A particle in a polyomino of 15 squares

A B · C D
E F G H ·
I J K L ·
M N O · ·

A to O are unit squares. Bound the lowest eigenvalue λ of the continuum −∇² in the lettered region, with ψ = 0 on its walls. Is the five-point finite-difference eigenvalue a bound here?

Bounds are rounded outwards (lower ones down, upper ones up). Gaps and percentages come from the printed bounds.

Enlarging the region lowers λ, so the enclosing 5×4 box gives λ ≥ π²(1/25 + 1/16) ≥ 1.011. Rounding it into a disc of the same area 15 also lowers it (Faber–Krahn), so λ ≥ 2.4048²π/15 ≥ 1.211. Along a wall-to-wall chord of length ℓ, the kinetic energy is at least π²/ℓ² per unit probability. Summed over the axis-parallel chords through a point, 1/ℓ² is 1/16 + 1/16 = 1/8 in E, F, I and J; 1/16 + 1/9 = 25/144 in G, H, K, L, M and N; 1/9 + 1/9 = 2/9 in O; 1/16 + 1/4 = 5/16 in A and B; 1/9 + 1/4 = 13/36 in C; 1/4 + 1 = 5/4 in D. So λ ≥ π²/8 ≥ 1.233.

The inscribed 3×3 rectangle EFGIJKMNO gives λ ≤ 2π²/9 ≤ 2.194. A better trial state mixes the normalized ground states of three rectangles, each extended by zero: u₁ on EFGIJKMNO (3×3, level 2.194), u₂ on ABEFIJMN (2×4, level 3.085) and u₃ on EFGHIJKL (4×2, level 3.085). Where they overlap, (∫uᵢuⱼ, ∫∇uᵢ·∇uⱼ) is (0.722, 1.24) for u₁u₂ and u₁u₃; (0.509, 0.629) for u₂u₃. These are rounded to the safe side, and ψ = 5u₁ + 2u₂ + 2u₃ has ∫ψ² ≥ 65.952 and ∫|∇ψ|² ≤ 134.162, so λ ≤ 2.035.

Hersch's method gives each shared edge its own number p, and adds p∫ψ² over that edge to the energy on one side and −p∫ψ² on the other, which changes nothing in total. Each square then separates into intervals with these Robin coefficients at their ends (∞ at walls), and λ is at least the lowest square's level. The table gives each interval's two coefficients and its ground state, with rounded constants and coordinates measured within the square, and adds up the exact levels, each rounded down.

square | x ends: ground state | y ends: ground state | level ≥
A | (∞, −0.54): sin(1.12x) | (−0.86, ∞): sin(0.639(1−y)) | 1.259 + 0.408 = 1.667
B | (0.54, ∞): sin(1.85(1−x)) | (−1.53, ∞): sinh(1.33(1−y)) | 3.438 − 1.769 = 1.669
C | (∞, 2.88): sin(2.44x) | (−2.13, ∞): sinh(2.06(1−y)) | 5.948 − 4.253 = 1.695
D | (−2.88, ∞): sinh(2.86(1−x)) | (∞, ∞): sin(πy) | −8.187 + 9.869 = 1.682
E | (∞, −0.56): sin(1.10x) | (−0.15, 0.86): cos(0.683y + 0.22) | 1.209 + 0.466 = 1.675
F | (0.56, 0.56): cos(1.01x − 0.51) | (−0.24, 1.53): sin(0.798(1−y) + 0.48) | 1.022 + 0.636 = 1.658
G | (−0.56, 0.62): sinh(0.531(1−x) + 1.3) | (−0.24, ∞): sin(1.40(1−y)) | −0.282 + 1.963 = 1.681
H | (−0.62, ∞): sin(1.03(1−x)) | (−0.37, 2.13): sin(0.777(1−y) + 0.35) | 1.057 + 0.603 = 1.660
I | (∞, −0.67): sin(0.963x) | (0.71, 0.15): cos(0.862y − 0.69) | 0.927 + 0.742 = 1.669
J | (0.67, 0.25): cos(0.906x − 0.64) | (0.71, 0.24): cos(0.916y − 0.66) | 0.820 + 0.838 = 1.658
K | (−0.25, 1.45): sin(0.769(1−x) + 0.49) | (1.08, 0.24): cos(1.03y − 0.81) | 0.591 + 1.070 = 1.661
L | (−1.45, ∞): sinh(1.22(1−x)) | (∞, 0.37): sin(1.78y) | −1.478 + 3.154 = 1.676
M | (∞, −0.7): sin(0.921x) | (∞, −0.71): sin(0.906y) | 0.847 + 0.821 = 1.668
N | (0.7, 0.26): cos(0.923x − 0.65) | (∞, −0.71): sin(0.906y) | 0.852 + 0.821 = 1.673
O | (−0.26, ∞): sin(1.39(1−x)) | (∞, −1.08): sinh(0.494y) | 1.918 − 0.244 = 1.674

Hence λ ≥ 1.658, set by F and J. Subdividing tightens this. Each row below uses the optimal p on its grid for the lower bound, and Rayleigh–Ritz with piecewise biquadratic functions for the upper one. Graded parts grow as 1:3:5:… from both ends.

parts per side | numbers p | functions | lower | upper | gap/upper | time
1 | 20 | 41 | 1.665 | 1.766 | 5.7% | 8 ms
2 equal | 100 | 201 | 1.703 | 1.755 | 3.0% | 20 ms
4 equal | 440 | 881 | 1.726 | 1.751 | 1.4% | 50 ms
8 equal | 1840 | 3681 | 1.738 | 1.749 | 0.63% | 0.2 s
8 graded | 1840 | 3681 | 1.7425 | 1.7480 | 0.31% | 0.2 s
16 graded | 7520 | 15041 | 1.7462 | 1.7478 | 0.092% | 0.9 s

The certificate's 1.658 closes 83% of the gap between the chords' 1.233 and the upper bound 1.7478.

On a box, the five-point Laplacian always underestimates λ. On this region it gives, in floating point:

spacing | inner points | eigenvalue | verdict
1/2 | 41 | 1.7789 | too high
1/3 | 106 | 1.7720 | too high
1/4 | 201 | 1.7665 | too high
1/6 | 481 | 1.7600 | too high
1/8 | 881 | 1.7566 | too high
1/12 | 2041 | 1.7532 | too high
1/16 | 3681 | 1.7516 | too high
1/24 | 8401 | 1.7501 | too high

So it is not a lower bound here.